Partition function of an Ising antiferromagnet on a preferential-attachment graph

Spins σ = ±1 on sites a to i have H = −ΣJσσ′ over 14 bonds.
J = −1: ac, ae, af, ag, bc, bd, be, bh, bi, cd, cg, ch, ci, ef
Bound ln Z at kT = 2.

Bounds are rounded outwards (lower ones down, upper ones up), and the gaps between them come from the printed numbers.

As a trial state, keep only the tree ag, bd, be, bh, bi, cd, cg, ef. Correlations multiply along it, with t = tanh(1/2) = 0.4621, so the other bonds' J⟨σσ⟩ are: ac via g, −t²; ae via gcdb, t⁵; af via gcdbe, −t⁶; bc via d, −t²; ch via db, t³; ci via db, t³. Gibbs–Bogoliubov adds (−2t² + 2t³ + t⁵ − t⁶)/T to 9 ln 2 + 8 ln cosh(1/2), so ln Z ≥ 7.090. Retuning the tree's correlations gives 7.127, with ag moving most, to −0.33.

If a random tree contains each bond with probability ρ, then H is the mean of tree models with couplings J/ρ, and convexity bounds ln Z from above. With the two trees
af, bc, bd, be, bh, bi, cg, ef
ac, ae, ag, bc, cd, ch, ci, ef
equally likely, ln Z ≤ 9 ln 2 + 6 ln cosh(1) + 2 ln cosh(1/2) ≤ 9.082. Over all 492 spanning trees, ρ is the effective resistance: 14/41 on bc; 62/123 on ac, ae; 24/41 on bd, bh, bi, cd, ch, ci; 77/123 on af, ag, cg, ef; 26/41 on be. That gives 9.007.

Any n sites can hold Σρ ≤ n − 1, and within that limit the best ρ evens out |J|/ρ. The densest part is the whole graph, with Σ|J| = 14 for eight tree bonds. So ln Z ≤ 9 ln 2 + 8 ln cosh(7/8) ≤ 8.975, whatever the signs.

Splitting Z by the relative signs of some spins merges them into one, which feels the sum of their fields. Each line bounds one branch's ln Z with its own best ρ, after any constant ΣJσσ′/T among the merged spins.
b = c: field −a − 2d − e − g − 2h − 2i; −1/2 + 8 ln 2 + 3 ln cosh(1) + 4 ln cosh(7/8) ≤ 7.715
b = −c: field a − e + g; 1/2 + 8 ln 2 + 4 ln cosh(7/8) ≤ 7.414
b = c = a: field −2d − 2e − f − 2g − 2h − 2i; −1 + 7 ln 2 + 6 ln cosh(1) ≤ 6.455
b = c = −a: field −2d + f − 2h − 2i; 7 ln 2 + 3 ln cosh(1) + 2 ln cosh(1/2) ≤ 6.394
b = −c = a: field −2e − f; 1 + 7 ln 2 + 2 ln cosh(1) ≤ 6.720
b = −c = −a: field f + 2g; 7 ln 2 + ln cosh(1) + 2 ln cosh(1/2) ≤ 5.527
b = c = a = e: field −2d − 2f − 2g − 2h − 2i; −2 + 6 ln 2 + 5 ln cosh(1) ≤ 4.328
b = c = a = −e: field −2d − 2g − 2h − 2i; 6 ln 2 + 4 ln cosh(1) ≤ 5.895
b = c = −a = e: field −2d − 2h − 2i; 6 ln 2 + 3 ln cosh(1) ≤ 5.461
b = c = −a = −e: field −2d + 2f − 2h − 2i; 6 ln 2 + 4 ln cosh(1) ≤ 5.895
b = −c = a = e: field −2f; 6 ln 2 + ln cosh(1) ≤ 4.593
b = −c = a = −e: field 0; 2 + 6 ln 2 ≤ 6.159
b = −c = −a = e: field 2g; 6 ln 2 + ln cosh(1) ≤ 4.593
b = −c = −a = −e: field 2f + 2g; 6 ln 2 + 2 ln cosh(1) ≤ 5.027
The table sums Z over the branches, giving each its own retuned tree for the lower bound. The spins are picked greedily for the upper bound, in an untimed search. Gaps are relative to ln Z − 9 ln 2, which by enumeration is 1.290.
spins merged | ln Z ≥ | ln Z ≤ | gap | time
bc | 7.340 | 8.269 | 72% | 0.07 s
bca | 7.498 | 7.747 | 19% | 0.04 s
bcae | 7.528 | 7.529 | 0.078% | 0.01 s

Of five rings of 3 bonds, all are frustrated; of four rings of 4 bonds, none is frustrated. Enumeration gives the levels −8 (×8), −6 (×10), −4 (×112), −2 (×98), … and ln Z = 7.528. Bethe's choice ρ = 1 gives 7.920, which the bounds already show to be too high. At other temperatures, without branching, ln Z is bounded as follows.
T | tree ≥ | exact | reweighted ≤
8 | 6.29 | 6.34 | 6.43
4 | 6.46 | 6.61 | 6.99
1 | 9.95 | 10.46 | 14.94
1/2 | 17.49 | 18.11 | 28.71